A donor off centre in a square quantum well in a magnetic field

An electron between hard walls at z = 0 and 1 has H = ½(p + A)² − 1/r, with r measured from z = 0.125 on the axis, and A = (−y, x), in effective atomic units. In the continuum, enclose E, the lowest level with L_z = 0, measured from ½π² + 1.

Bounds are rounded outwards (lower ones down, upper ones up), with the costs Δ rounded down, and θ and the lowest K up. Percentages come from the printed bounds, and the one after “at most” is rounded up.

With ρ the distance in the plane, 1/r ≤ 1/ρ, and dropping the diamagnetic term gives the two-dimensional level n = 1/2, E ≥ −2 − 1, the last term being B(L_z − 1)/2.

Subband n is sin(nπz). The next six subbands, 2, 3, 4, 5, 6 and 7, cost 3, 8, 15, 24, 35 and 48 times ½π² more than the lowest, or at least Δ = 14.8, 39.4, 74, 118, 172 and 236. Hydrogen's ground state and the diamagnetic inequality give ⟨1/r⟩ ≤ √(2⟨K⟩) for the whole kinetic energy K. The ratio of that bound to K's excess over the threshold falls as K grows. So in the higher subbands it is greatest at their lowest K, about 20.8, where it's √41.6/14.8 ≤ θ = 0.44. So 0.56Δ is left after the attraction. Let V(ρ) be the elements of 1/r from the lowest subband, with V₁ the diagonal one. Keeping that subband alone, the planar well of depth V₁ bounds E from above. Completing a square with each higher subband's remaining cost gives the deeper well W = V₁ + ΣV²/(0.56Δ), which bounds it from below. The table shows three of the V. Its W sums five, unrounded, and charges the rest of the variance to the sixth Δ.
ρ | 1/ρ | V₁ | V to 2 | V to 3 | V to 4 | variance of 1/r | W | 0.58/ρ + 0.34 + 0.5ρ²
0.04 | 25.0 | 3.92 | 2.7 | 1.9 | 1.3 | 15 | 5.04 | 14.8
0.06 | 16.7 | 3.64 | 2.3 | 1.4 | 0.86 | 8.3 | 4.37 | 10.0
0.09 | 11.1 | 3.33 | 1.8 | 0.93 | 0.48 | 4.5 | 3.77 | 6.79
0.1 | 10.0 | 3.25 | 1.7 | 0.82 | 0.39 | 3.7 | 3.62 | 6.15
0.2 | 5.00 | 2.60 | 0.94 | 0.25 | 0.060 | 0.95 | 2.71 | 3.26
0.3 | 3.33 | 2.17 | 0.57 | 0.070 | 0.0045 | 0.33 | 2.20 | 2.32
0.5 | 2.00 | 1.60 | 0.24 | −0.0098 | −0.0013 | 0.059 | 1.60 | 1.63
0.8 | 1.25 | 1.12 | 0.089 | −0.014 | 0.0017 | 0.0081 | 1.12 | 1.39
1 | 1.00 | 0.928 | 0.051 | −0.0098 | 0.0017 | 0.0027 | 0.928 | 1.42
2 | 0.500 | 0.490 | 0.0078 | −0.0020 | 5.0e-4 | 6.6e-5 | 0.490 | 2.63
The last column is proved to exceed W, so E ≥ −1 − 0.34 − 0.58²/(2·0.5²) ≥ −2.02. The mean squared separation along z is 1·(43/192 − 0.5/π²) ≈ 0.173298, so far out V₁ ≈ 1/ρ − 0.0866/ρ³.

Fine staircases put V₁'s level between −1.3679 and −1.3626, so E ≤ −1.3626. All the V² add up to the variance of 1/r in the lowest subband, so W's sum can stop after a few terms, with the remainder charged to the next Δ:
terms | next Δ | lower | gap/binding | seconds
0 | 14.8 | −1.4183 | 4.1% | 0.6
1 | 39.4 | −1.4075 | 3.3% | 0.6
2 | 74 | −1.4059 | 3.2% | 0.6
3 | 118 | −1.4055 | 3.1% | 0.6
5 | 236 | −1.4052 | 3.1% | 0.6
So one subband misses at most 3.2% of the binding energy, which is taken at the upper bound. The staircases' own error is 12% of the last gap.

The one-subband state has ⟨ρ⟩ ≈ 0.701 and ⟨V₁⟩ ≈ 1.48, and ⟨V²⟩/Δ is 0.27/14.8 ≈ 0.018 for 2, 0.060/39.4 ≈ 0.0015 for 3, 0.025/74 ≈ 3.4e-4 for 4, 0.0089/118 ≈ 7.5e-5 for 5 and 0.0024/172 ≈ 1.4e-5 for 6 (uncertified).

Scaling the whole geometry, with each E measured from its own subband:
width | θ | lower | upper | gap/binding
0.3 | 0.13 | −1.99217 | −1.98505 | 0.36%
0.6 | 0.26 | −1.6553 | −1.6377 | 1.1%
0.8 | 0.35 | −1.5116 | −1.4836 | 1.9%
1 | 0.44 | −1.4052 | −1.3626 | 3.1%
1.2 | 0.54 | −1.3293 | −1.2636 | 5.2%